Ground-state positivity for the Ising model in a tilted field on an open chain of four sites

Each site has a spin ½ with Pauli matrices X, Y, Z, and a string is a product of these. Without a trial state, bound ⟨O⟩ from below in every ground state, for
  (a) H = −Z₁Z₂ − Z₂Z₃ − Z₃Z₄ − 5X₁ − 3X₂ − 3X₃ − 5X₄ − 2Z₁ − 2Z₂ − 2Z₃ − 2Z₄
    O = X₂
  (b) H = −2Z₁Z₂ − 3Z₂Z₃ − 2Z₃Z₄ − X₁ − 4X₂ − 4X₃ − X₄ − Z₁ − 2Z₂ − 2Z₃ − Z₄
    O = X₄
  (c) H = −3Z₁Z₂ + 3Z₂Z₃ − 3Z₃Z₄ − 2X₁ − 2X₂ − 2X₃ − 2X₄ − 2Z₁ − Z₂ − Z₃ − 2Z₄
    O = X₄
  (d) H = Z₁Z₂ + Z₂Z₃ + Z₃Z₄ − X₁ − X₂ − X₃ − X₄ − 2Z₁ − 2Z₂ − 2Z₃ − 2Z₄
    O = Z₁

Lower bounds are rounded down. Percentages come from the rounded numbers as printed.

(a) No operator A can lower a ground state's energy E₀, so ⟨A†[H, A]⟩ = ⟨A†(H − E₀)A⟩ ≥ 0. Write Re for the Hermitian part. Squares have nonnegative means in any state. A commutator with H has mean 0 in any eigenstate. Take
  A₁ = 3Z₂ − 2iY₂
    [H, A₁] = 4Z₁X₂ + 4X₂Z₃ + 18iY₂ − 12Z₂ + 8X₂
    Re(A₁†[H, A₁]) = −72 + 8Z₁Z₂ + 8Z₂Z₃ + 78X₂ + 16Z₂
  A₂ = 3 − 2Z₁Z₂ − 2Z₂Z₃ + 2iY₂
    A₂†A₂ = 21 − 12Z₁Z₂ − 12Z₂Z₃ + 8Z₁Z₃ − 8Z₁X₂ − 8X₂Z₃
  i[H, Y₂]/2 = −Z₁X₂ − X₂Z₃ + 3Z₂ − 2X₂, whose mean is 0
Let W = 11Re(A₁†[H, A₁]) + 7A₂†A₂ − 56(i[H, Y₂]/2), and compare it with O term by term:
operator | coefficient in W | in 970·O
X₂ | 11·78 − 56·(−2) = 970 | 970
Z₁Z₂ | 11·8 + 7·(−12) = 4 | 0
Z₂Z₃ | 11·8 + 7·(−12) = 4 | 0
Z₂ | 11·16 − 56·3 = 8 | 0
Z₁Z₃ | 7·8 = 56 | 0
Z₁X₂ | 7·(−8) − 56·(−1) = 0 | 0
X₂Z₃ | 7·(−8) − 56·(−1) = 0 | 0
1 | 11·(−72) + 7·21 = −645 | 0
So 970·O = W + 645 − 4Z₁Z₂ − 4Z₂Z₃ − 8Z₂ − 56Z₁Z₃. As ⟨W⟩ ≥ 0 and no string's mean exceeds 1 in size, ⟨O⟩ ≥ (645 − 4 − 4 − 8 − 56)/970 = 573/970 ≥ 0.5907.

Numerically (uncertified) the mean is 0.694, of which the bound proves 85%.

(b) Take
  A₁ = 3Z₄ − iY₄
    [H, A₁] = 4Z₃X₄ + 6iY₄ − 2Z₄ + 2X₄
    Re(A₁†[H, A₁]) = −12 + 4Z₃Z₄ + 20X₄ + 2Z₄
  A₂ = 3 − 2Z₃Z₄ − Z₄ + iY₄
    A₂†A₂ = 15 − 12Z₃Z₄ − 6Z₄ + 4Z₃ − 4Z₃X₄ − 2X₄
  i[H, Y₄]/2 = −2Z₃X₄ + Z₄ − X₄, whose mean is 0
Let W = 4Re(A₁†[H, A₁]) + A₂†A₂ − 2(i[H, Y₄]/2):
operator | in W | in 80·O
X₄ | 4·20 − 2 − 2·(−1) = 80 | 80
Z₃Z₄ | 4·4 − 12 = 4 | 0
Z₄ | 4·2 − 6 − 2 = 0 | 0
Z₃ | 4 | 0
Z₃X₄ | −4 − 2·(−2) = 0 | 0
1 | 4·(−12) + 15 = −33 | 0
So 80·O = W + 33 − 4Z₃Z₄ − 4Z₃. Thus ⟨O⟩ ≥ (33 − 4 − 4)/80 = 5/16 = 0.3125.

Numerically the mean is 0.371, of which the bound proves 84%.

(c) Take
  A₁ = 5Z₄ − 2iY₄
    [H, A₁] = 12Z₃X₄ + 20iY₄ − 8Z₄ + 8X₄
    Re(A₁†[H, A₁]) = −80 + 24Z₃Z₄ + 116X₄ + 16Z₄
  A₂ = 4 − 3Z₃Z₄ − Z₄ + 2iY₄
    A₂†A₂ = 30 − 24Z₃Z₄ − 8Z₄ + 6Z₃ − 12Z₃X₄ − 4X₄
  i[H, Y₄]/2 = −3Z₃X₄ + 2Z₄ − 2X₄, whose mean is 0
Let W = Re(A₁†[H, A₁]) + A₂†A₂ − 4(i[H, Y₄]/2):
operator | in W | in 120·O
X₄ | 116 − 4 − 4·(−2) = 120 | 120
Z₃Z₄ | 24 − 24 = 0 | 0
Z₄ | 16 − 8 − 4·2 = 0 | 0
Z₃ | 6 | 0
Z₃X₄ | −12 − 4·(−3) = 0 | 0
1 | −80 + 30 = −50 | 0
So 120·O = W + 50 − 6Z₃. Thus ⟨O⟩ ≥ (50 − 6)/120 = 11/30 ≥ 0.3666.

Numerically the mean is 0.630, of which the bound proves 58%.

(d) Take
  A₁ = 2Y₁ − 2iX₁ + iZ₁
    [H, A₁] = −4iX₁Z₂ + 4Y₁Z₂ − 4iZ₁ − 10Y₁ + 8iX₁
    Re(A₁†[H, A₁]) = −40 − 16Z₁Z₂ + 16Z₂ + 18X₁ + 36Z₁ − 4X₁Z₂
  A₂ = 6 − 5Z₁ + 10Z₁Z₂ − 9Z₂ − 4iY₁
    A₂†A₂ = 258 − 240Z₁ + 210Z₁Z₂ − 208Z₂ + 40X₁ − 80X₁Z₂
  i[H, Y₁]/2 = X₁Z₂ + Z₁ − 2X₁, whose mean is 0
Let W = 13Re(A₁†[H, A₁]) + A₂†A₂ + 132(i[H, Y₁]/2):
operator | in W | in 360·O
Z₁ | 13·36 − 240 + 132 = 360 | 360
Z₁Z₂ | 13·(−16) + 210 = 2 | 0
Z₂ | 13·16 − 208 = 0 | 0
X₁ | 13·18 + 40 + 132·(−2) = 10 | 0
X₁Z₂ | 13·(−4) − 80 + 132 = 0 | 0
1 | 13·(−40) + 258 = −262 | 0
So 360·O = W + 262 − 2Z₁Z₂ − 10X₁. Thus ⟨O⟩ ≥ (262 − 2 − 10)/360 = 25/36 ≥ 0.6944.

Numerically the mean is 0.799, of which the bound proves 87%.